Two qubits with XX coupling, and one mode with bond coupling

With Pauli matrices X, Y, Z and an untruncated oscillator a, in units of a's quantum,
H = Z₁ + Z₂ + 0.25X₁X₂ + a†a + 0.4X₁X₂(a + a†).
Bound the ground energy E from below, by sums of squares and by constraints on the ground state's moments.

Bounds are rounded outwards (lower ones down, upper ones up). Gaps and percentages come from the printed numbers, unless stated otherwise.

H is real and commutes with Z₁Z₂ and the relabelling (2 → 1, 1 → 2). A Ritz state with up to 6 quanta gives E ≤ −2.05038251, which is S ≈ 0.0348 below the uncoupled level at −2.0156. Dropping the square A†A with A = 0.4X₁X₂ + a leaves −0.16 + Z₁ + Z₂ + 0.25X₁X₂, so E ≥ −2.1756, a gap of 3.6 S.

Any other squares A†A may be dropped too, if what remains acts on the qubits alone. Letting A combine a, a† and qubit operators of the same symmetry gives −2.05079, closing 99.7% of that gap. No single further pair of terms, a symmetrized Pauli operator times a lowering and a raising operator, gains much.

Pruned and rounded, such a certificate is H = R + Σ Qᵢⱼvᵢ†vⱼ, with Q positive semidefinite and given by its lower triangle:
v = (X₁X₂, i(X₁Y₂ + Y₁X₂), Z₁Z₂, a, a†),
Q = [1.032; −0.5, 0.245; 0.125, −0.063, 0.019; 0.241, −0.079, −0.021, 0.973; 0.159, −0.079, 0.021, 0, 0.027].
Expanding reproduces H's terms with oscillators, here up to adjoints and relabelling:
X₁X₂a: 0.241 + 0.159 = 0.4
a†a: 0.973 + 0.027 = 1
iX₁Y₂a: 0.079 − 0.079 = 0
Z₁Z₂a: −0.021 + 0.021 = 0
What remains is R = −1.568 + 0.25(X₁X₂ + Y₁Y₂) − 0.49Z₁Z₂, whose lowest eigenvalue gives E ≥ −2.058. This short version closes 94% of the first gap.

Allowing every A that is linear in the oscillator is the same as minimizing ⟨H⟩ over moments of degree 2 with all ⟨A†A⟩ ≥ 0, and gives −2.0503906. An eigenstate also has ⟨[H, O]⟩ = 0, which that optimum violates. For example, with shares from unrounded bounds:
[H, Y₁Y₂a²] = 0.8Z₁Z₂a − 2i(X₁Y₂a² + Y₁X₂a²) − 2Y₁Y₂a² has the mean 3.2e-4. Imposed alone, it closes under 1% of what is left.
[H, X₁X₂a²] = −0.8a − 2X₁X₂a² + 2i(X₁Y₂a² + Y₁X₂a²) has the mean −3.2e-4. Imposed alone, it closes under 1% of what is left.
A ground state has ⟨O†[H, O]⟩ ≥ 0 as well, since O cannot lower its energy. One case limits the fourth moment:
O = a²: ⟨0.8X₁X₂a†²a + 2a†²a²⟩ ≤ 0.

In the table O runs over the products whose commutator fits the degree, and ⟨Oᵢ†[H, Oⱼ]⟩ is a positive matrix.
constraints | moments | lower bound | gap/S | time
degree 2: squares | 21 | −2.0503906 | 2.3e-4 | 10 ms
and [H, O] | 21 | −2.0503859 | 9.7e-5 | 10 ms
and O†[H, O] | 21 | −2.0503859 | 9.7e-5 | 40 ms
degree 4: squares alone | 50 | −2.0503906 | 2.3e-4 | 20 ms
and O†[H, O] for O = a² | 50 | −2.05038253 | 5.7e-7 | 30 ms
and [H, O] | 50 | −2.05038253* | 5.7e-7 | 30 ms
and O†[H, O] | 50 | −2.05038252* | 2.9e-7 | 70 ms
*Proved, but the solver was too inaccurate to tell whether these constraints give more.
Squares of degree 4 alone gain nothing, as their quartic terms cannot cancel. The solver's residuals are bounded with the ground state's ‖aᵏψ‖ ≤ 0.4ᵏ, which follows from taking those powers for O. Maximizing ⟨H⟩ under the last row's constraints gives E ≤ −2.0503825 with no trial state.

With ⟨H⟩ held below the Ritz bound, the sixth row encloses these moments of the equal mixture of ground states:
moment | first row's optimum (uncertified) | proved
⟨Z₁⟩ | −0.977 | [−0.9772, −0.9771]
⟨X₁X₂⟩ | −0.139 | [−0.1395, −0.1394]
⟨X₁X₂a⟩ | −0.090 | [−0.0898, −0.0897]
⟨a²⟩ | 0.036 | [0.0359, 0.0360]
⟨a†a⟩ | 0.011 | [0.0106, 0.0107]